Sum-rule bounds on the frontier π polarizability of indole-5,6-quinone

Indole-5,6-quinone, C₈H₅NO₂, has the SMILES O=C1C=C2C=CNC2=CC1=O, whose order numbers its heavy atoms. It is held planar, with these (y, z) in Å: O1 (−1.39, 3.18), C2 (−0.80, 2.12), C3 (−1.49, 0.83), C4 (−0.76, −0.33), C5 (−1.13, −1.73), C6 (0.02, −2.45), N7 (1.13, −1.62), C8 (0.73, −0.29), C9 (1.47, 0.84), C10 (0.78, 2.13), O11 (1.36, 3.20). Hydrogens lie on the outer bisectors, with C–H = 1.09 Å and N–H = 1.01 Å. Ĥ is the Coulomb Hamiltonian of 8 of its 12 valence π electrons (68 electrons in all are frozen) in 8 orbitals: π₃² π₄² π₅² π₆² of Hartree–Fock (RHF) in 6-31G, and the lowest 4 of the 5 virtual π combinations closest to the STO-3G space. Its rounded integrals define a finite-basis problem, not the continuum one. Energies are in Eh, with totals counted from E(RHF) = −509.758 Eh. The Fock levels are π₃ −0.514 (30% on O11), π₄ −0.437 (32% on C4), π₅ −0.408, π₆ −0.298 (24% on C3), π₇ 0.059 (15% on O1), π₈ 0.214, π₉ 0.256 (31% on C2) and π₁₀ 0.309 (27% on C5). Percentages are uncertified weights of orbitals on atoms and, below, of vectors in excitations i → a of the RHF determinant (only the largest are listed).

ψ is the lowest of 1764 ¹A′ states (in Cs). An excited state n, at ω above it, has strength s = |⟨n|Z|ψ⟩|², where Z sums the electrons' coordinates. Bound α_zz = 2Σs/ω, and likewise α_yy, in atomic units, from the sums m_k = Σsωᵏ, which are expectation values in ψ, and a sharp floor under ω. Bounds are rounded outwards. Widths are taken from the printed bounds; other table entries, intermediate steps and diagnostics use unrounded values.

Z takes ψ into 1763 excited ¹A′ states, as 29% π₅ → π₇, 24% π₆ → π₉ and 16% π₄ → π₇. The lowest (87% π₆ → π₇) has ω ≥ Δ = 0.202. Both ψ and Δ come from an untimed diagonalization, and are then verified. The sums are m₀ = 10.3105, m₁ = 4.03850, m₂ = 1.70727 and m₃ = 0.815761. Putting every ω at Δ gives Unsöld's α_zz ≤ 2m₀/Δ = 20.621/0.202 ≈ 103. The mean is a₁ = m₁/m₀ = 0.39169, so by convexity α_zz ≥ 20.621/0.39169 ≈ 52.6. With the variance b₁² = m₂/m₀ − a₁² ≈ 0.01217, the worst case is a 2×2 matrix with elements a₁, b₁ and a* that has one level at Δ. That needs a* = 0.202 + 0.01217/(0.39169 − 0.202) ≈ 0.266, so α_zz ≤ 20.621/(0.39169 − 0.01217/0.2661) ≈ 59.7. From m₃ the true element is a₂ ≈ 0.7806, and 20.621/(0.39169 − 0.01217/0.7806) ≈ 54.8 is a lower bound again. In general the sums through m_2k fix k Lanczos steps, and α_zz = 2m₀/(a₁ − b₁²/(a₂ − b₂²/…)). As the derivatives of 1/ω alternate in sign, this is too low when cut off after a_k (Gauss), and too high when closed by the a* that puts a pole at Δ (Radau):
k | a_k | b_k | a* | α_zz ≥ | ≤ | width/middle
1 | 0.3917 | 0.1103 | 0.2661 | 52.6 | 59.7 | 13%
2 | 0.7806 | 0.3001 | 0.3771 | 54.8 | 55.9 | 2.0%
3 | 0.9260 | 0.4471 | 0.5663 | 55.15 | 55.41 | 0.47%
4 | 1.070 | 0.5166 | 0.7324 | 55.252 | 55.331 | 0.14%
5 | 1.403 | 0.6310 | 0.7955 | 55.282 | 55.308 | 0.047%
6 | 1.535 | 0.7143 | 0.8916 | 55.2914 | 55.3005 | 0.016%

The 6 steps take 16 ms. At k = 2, Gauss puts the rounded strengths 9.64 at 0.363 and 0.67 at 0.810, and Radau 0.82 at 0.202, 9.19 at 0.390 and 0.30 at 0.957. The uncertified spectrum's main lines are 1.36 at 0.351 (20% π₄ → π₇), 4.02 at 0.357 (21% π₃ → π₇) and 1.57 at 0.382 (56% π₆ → π₉). Radau's pole at Δ gives 14% of its bound, but the real level only 0.24% of α_zz. The upper side has 54% of the unrounded slack. The oscillator strengths sum to 2m₁ = 8.08, against 8 active electrons.

Y takes ψ into 1763 excited ¹A′ states, as 29% π₆ → π₇, 13% π₆ → π₈ and 8.0% π₄ → π₁₀. The lowest (87% π₆ → π₇) has ω ≥ Δ = 0.202. Here m₀ = 6.100, so α_yy ≤ 12.20/0.202 ≈ 60.4, and then:
k | a_k | b_k | a* | α_yy ≥ | ≤ | width/middle
1 | 0.4162 | 0.1701 | 0.3371 | 29.3 | 37.0 | 23%
2 | 0.5575 | 0.3225 | 0.6738 | 33.4 | 35.5 | 6.1%
3 | 0.9342 | 0.3628 | 0.7076 | 34.72 | 35.16 | 1.3%
4 | 1.163 | 0.5444 | 0.8525 | 34.95 | 35.09 | 0.40%
5 | 1.285 | 0.6073 | 1.055 | 35.027 | 35.067 | 0.11%

By each table's last row, the difference α_zz − α_yy lies in [20.2244, 20.2735], and its sign is settled at k = 1. At a frequency ν < 0.202, 2/ω becomes 1/(ω − ν) + 1/(ω + ν). At k = 6, the ν² coefficient of α_zz lies in [439.9, 442.8], and α_zz(ν) in:
ν | k = 1 | k = 2 | k = 6
0.061 | [53.9, 62.9] | [56.3, 57.9] | [56.985, 57.008]
0.12 | [58.1, 76.2] | [61.4, 65.2] | [62.58, 62.73]
0.18 | [66.7, 165.3] | [72.3, 99.8] | [75.7, 79.0]